The spinless Salpeter equation for a particle of mass 2 in a sum of two powers

In the continuum in three dimensions (ħ = c = 1), H = √(p² + 4) + V(r), with V = r² + 4r^(3/2). Bound the lowest level E for ℓ = 0, 1 and 3. Gaps are relative to the kinetic energy, without the rest mass.

Bounds are rounded outwards (lower ones down, upper ones up). Gaps and other percentages come from the printed numbers.

Two local substitutes for the root give lower bounds. One is Herbst's inequality, which in the sector ℓ is |p| ≥ C/r with C = 2Γ(ℓ/2 + 1)²/Γ(ℓ/2 + ½)². It's applied after √(p² + 4) ≥ s|p| + 2√(1 − s²) for any s in [0, 1]. The other uses that the square root is operator monotone: for any φ(r), 4 + p² ≥ M = 4 + φ′ + (2ℓ + 2)φ/r − φ², so H ≥ V + √M if M ≥ 0. From above, the root lies below each tangent (4 + p² + μ²)/(2μ), which gives a Schrödinger operator, and Ritz's method can take it exactly in momentum space. All bounds are proved in interval arithmetic. Brackets show the gap to the best bound on the other side.

For ℓ = 0, where the kinetic energy is about 1.56 (uncertified):
- With C = 2/π and s = 0.7, V + 0.7C/r ≥ 2.217, with its minimum at r ≈ 0.33, and the mass adds about 1.428, so E ≥ 3.64 (90%).
- φ = 12r e^(−2r) gives M = 4 + 36e^(−2r) − 24r e^(−2r) − 144r²e^(−4r) and E ≥ 4.47 (37%), tightest at r ≈ 0.47.
- φ = 8r e^(−2r) + 8.5r/(4 + r²) gives M = 4 + 25.5/(4 + r²) − 89.25r²/(4 + r²)² + 24e^(−2r) − 16r e^(−2r) − 136r²e^(−2r)/(4 + r²) − 64r²e^(−4r) and E ≥ 4.73 (21%), tightest at r ≈ 0.45.
- The best φ solves a Klein–Gordon problem: a validated node count shows 4 + p² ≥ max(4.956 − V, 0)², so E ≥ 4.956 (6.0%).
- The nonrelativistic tangent μ = 2 adds 2 to the level of p²/4 + V, at most 3.6720, so E ≤ 5.672 (46%).
- The tangent μ = 3.6 adds about 2.355556 to the level of p²/7.2 + V, at most 2.832443, so E ≤ 5.188 (15%).
- The radial function e^(−3.4r) has ⟨V⟩ ≈ 1.5714 and ⟨p²⟩ = 11.56, so Jensen's inequality would put its kinetic term below 3.9447. Its momentum density, ∝ p²/(p² + 11.56)⁴, gives about 3.6269, so E ≤ 5.199 (16%).
- Polynomials of 4, 6 and 8 terms times e^(−6r) give E ≤ 5.05043, 5.05007 and 5.05005 (1.7 s).
So 4.956 ≤ E ≤ 5.05005, a gap of 6.0%. The last Ritz step gained under 0.1% of that.

For ℓ = 1, where the kinetic energy is about 2.43 (uncertified):
- With C = π/2 and s = 0.85, V + 0.85C/r ≥ 4.334, with its minimum at r ≈ 0.50, and the mass adds about 1.054, so E ≥ 5.38 (51%).
- φ = 7.5r/(1 + r²) gives M = 4 + 37.5/(1 + r²) − 71.25r²/(1 + r²)² and E ≥ 6.41 (8.6%), tightest at r ≈ 0.54.
- φ = 10r/(1 + r²) − 1.24r/√(0.25 + r²) gives M = 4 − 6.2/√(0.25 + r²) − 1.5376r²/(0.25 + r²) + 50/(1 + r²) + 1.24r²/(0.25 + r²)^(3/2) + 24.8r²/((1 + r²)√(0.25 + r²)) − 120r²/(1 + r²)² and E ≥ 6.44 (7.4%), tightest at r ≈ 0 and 0.61.
- The best φ gives E ≥ 6.547 (3.0%).
- The nonrelativistic tangent μ = 2 adds 2 to the level of p²/4 + V, at most 5.8324, so E ≤ 7.833 (53%).
- The tangent μ = 4.5 adds about 2.6944 to the level of p²/9 + V, at most 4.0731, so E ≤ 6.768 (9.1%).
- The radial function r e^(−4.4r) has ⟨V⟩ ≈ 2.2254 and ⟨p²⟩ = 19.36, so Jensen's inequality would put its kinetic term below 4.8333. Its momentum density, ∝ p⁴/(p² + 19.36)⁶, gives about 4.5277, so E ≤ 6.754 (8.5%).
- Polynomials of 4, 6 and 8 terms times r e^(−8r) give E ≤ 6.62026, 6.61937 and 6.61930 (1.8 s).
So 6.547 ≤ E ≤ 6.61930, a gap of 3.0%. The last Ritz step gained under 0.1% of that.

For ℓ = 3, where the kinetic energy is about 3.96 (uncertified):
- With C = 9π/8 and s = 0.93, V + 0.93C/r ≥ 7.526, with its minimum at r ≈ 0.71, and the mass adds about 0.735, so E ≥ 8.26 (25%).
- φ = 11r/(1 + r²) gives M = 4 + 99/(1 + r²) − 143r²/(1 + r²)² and E ≥ 9.00 (6.8%), tightest at r ≈ 0.81.
- φ = 12.4r/(1 + r²) − 0.92r/(0.25 + r²) gives M = 4 − 8.28/(0.25 + r²) + 111.6/(1 + r²) + 0.9936r²/(0.25 + r²)² + 22.816r²/((1 + r²)(0.25 + r²)) − 178.56r²/(1 + r²)² and E ≥ 9.07 (5.0%), tightest at r ≈ 0 and 0.79.
- The best φ gives E ≥ 9.229 (0.99%).
- The nonrelativistic tangent μ = 2 adds 2 to the level of p²/4 + V, at most 9.9026, so E ≤ 11.903 (68%).
- The tangent μ = 6 adds about 3.3333 to the level of p²/12 + V, at most 6.0787, so E ≤ 9.412 (4.6%).
- The radial function r³ e^(−6r) has ⟨V⟩ ≈ 3.3296 and ⟨p²⟩ = 36, so Jensen's inequality would put its kinetic term below 6.3246. Its momentum density, ∝ p⁸/(p² + 36)¹⁰, gives about 6.0518, so E ≤ 9.382 (3.9%).
- Polynomials of 4, 6 and 8 terms times r³ e^(−10r) give E ≤ 9.26882, 9.26845 and 9.26836 (2.0 s).
So 9.229 ≤ E ≤ 9.26836, a gap of 0.99%. The last Ritz step gained 0.23% of that.

The step from ℓ = 0 to ℓ = 1 is therefore between 1.49 and 1.67.